Can He₂H₃⁶⁺ as a piece of the simple cubic lattice hold together at any size?

Nuclei 1–5, of charges 1, 2, 2, 1, 1, are fixed at (0,0,0), (0,1,0), (1,0,0), (1,1,0) and (1,1,1), in units of a. An electron in ℝ³, at distances r₁, …, r₅ from them, has H = −½Δ − 1/r₁ − 2/r₂ − 2/r₃ − 1/r₄ − 1/r₅ in atomic units. Does its ground energy E(a), plus the nuclear repulsion, ever fall below He⁺'s −2? If the charges are multiplied by t, below which t* does some size fall under the scaled atom's −2t²?

Bounds are rounded outwards (lower ones down, upper ones up), with coefficients of −1/a² rounded up and sizes after "up to" rounded down. The gap comes from the printed bounds.

The point group Cs makes the sites within {2,3} equivalent. The repulsion is u/a with u = 9/1 + 9/1.41 + 1/1.73, which with exact distances is between 15.9 and 16.0. So He₂H₃⁶⁺ can be bound only where B = a(−2 − E) exceeds u.

Large a. For any vector field F, ‖∇ψ + Fψ‖² ≥ 0 shows that E is above the least value of W = potential + ½div F − ½F². Take F radial, of size Z(1 − r²/(0.5a)²), within 0.5a of each nucleus Z, and zero elsewhere. There the other charges Z′, at distances xa, attract by at most Φ/a + Gr/a², with Φ = Σ Z′/x and G = Σ Z′/(x(x − 0.5)). So W ≥ −Z²/2 − Φ/a − Gr/a² + (Z²r²/2 − 2Zr)/(0.5a)². Minimizing over r leaves −Z²/2 − Φ/a − (2 + 0.25G/Z)²/(0.5a²). Outside, W is harmonic, and it jumps up on leaving a sphere, so it is no lower. With exact distances and Φ and G rounded up, E is above the least of these:
site 1: Φ = 4/1 + 1/1.41 + 1/1.73 ≈ 5.29 and G = 4/(1×0.5) + 1/(1.41×0.914) + 1/(1.73×1.23) ≈ 9.25, giving −0.5 − 5.29/a − 37.2/a²;
site 2: Φ = 2/1 + 3/1.41 ≈ 4.13 and G = 2/(1×0.5) + 3/(1.41×0.914) ≈ 6.33, giving −2 − 4.13/a − 15.6/a²;
site 4: Φ = 5/1 + 1/1.41 ≈ 5.71 and G = 5/(1×0.5) + 1/(1.41×0.914) ≈ 10.78, giving −0.5 − 5.71/a − 44.1/a²;
site 5: Φ = 1/1 + 4/1.41 + 1/1.73 ≈ 4.41 and G = 1/(1×0.5) + 4/(1.41×0.914) + 1/(1.73×1.23) ≈ 5.57, giving −0.5 − 4.41/a − 23.1/a².

Small a. E rises with a (Lieb–Simon) from the united atom's −24.5, so B ≤ u up to a = 15.9/22.5 ≥ 0.7. Birman–Schwinger floors carry that on. They keep 2 shells of Sturmians a site, and overstate the attraction by giving all later shells the next one's strength, 1/3:
E(0.7) ≥ −8.97 covers a ≤ 15.9/6.97, so up to 2.2.
E(2.2) ≥ −6.73 covers a ≤ 15.9/4.73, so up to 3.3.
From 3.3 on, the large-a formula gives B ≤ 14.2 ≤ 15.9. So no size of this He₂H₃⁶⁺ is bound. With 1 shell the steps only get to 1.9. It takes 2 steps with 2 shells (20 ms) and 2 steps with 3 shells (50 ms).

Charges times t, at size a/t, have t² times the energy and t³ times the repulsion, so t* = sup B/u. (Below it the cluster beats one atom and bare nuclei, though it may still break up in other ways.) The floors below use 10 shells, or where starred Neumann bracketing with a sphere around each nucleus. Between rows E rises, and a²E lies above its chord, being a minimum of functions linear in a. That gives a ceiling on B throughout the stretch from the row before. The last column, from Gaussians, is uncertified.
a | E ≥ | B ≤ | B ≤, throughout | B ≈
0.25 | −15.33 | 3.34 | 3.84 | 3.33
0.5 | −10.69 | 4.35 | 4.35 | 4.34
0.75 | −8.285 | 4.72 | 4.72 | 4.71
1 | −6.820 | 4.82 | 4.83 | 4.81
1.25 | −5.838 | 4.80 | 4.84 | 4.79
1.5 | −5.144 | 4.72 | 4.80 | 4.69
2 | −4.262 | 4.53 | 4.73 | 4.46
2.5 | −3.774 | 4.44 | 4.55 | 4.29
3 | −3.494 | 4.49 | 4.51 | 4.20
4 | −3.212 | 4.85 | 4.88 | 4.14
5 | −3.090 | 5.45 | 5.45 | 4.13
6 | −3.041 | 6.25 | 6.25 | 4.13
7.5 | −2.799* | 6.00 | 6.31 | 4.12
Beyond 7.5, the large-a formula gives B ≤ 6.21. At a = 1 a Sturmian trial function has E ≤ −6.801, so B reaches 4.8. The ceiling 6.31 comes from 6 ≤ a ≤ 7.5, where B is really about 4.12, so most of the slack there is in the floors. So 4.8/16 ≤ t* ≤ 6.31/15.9, or t* is in [0.300, 0.397], a gap of 32% of the lower end.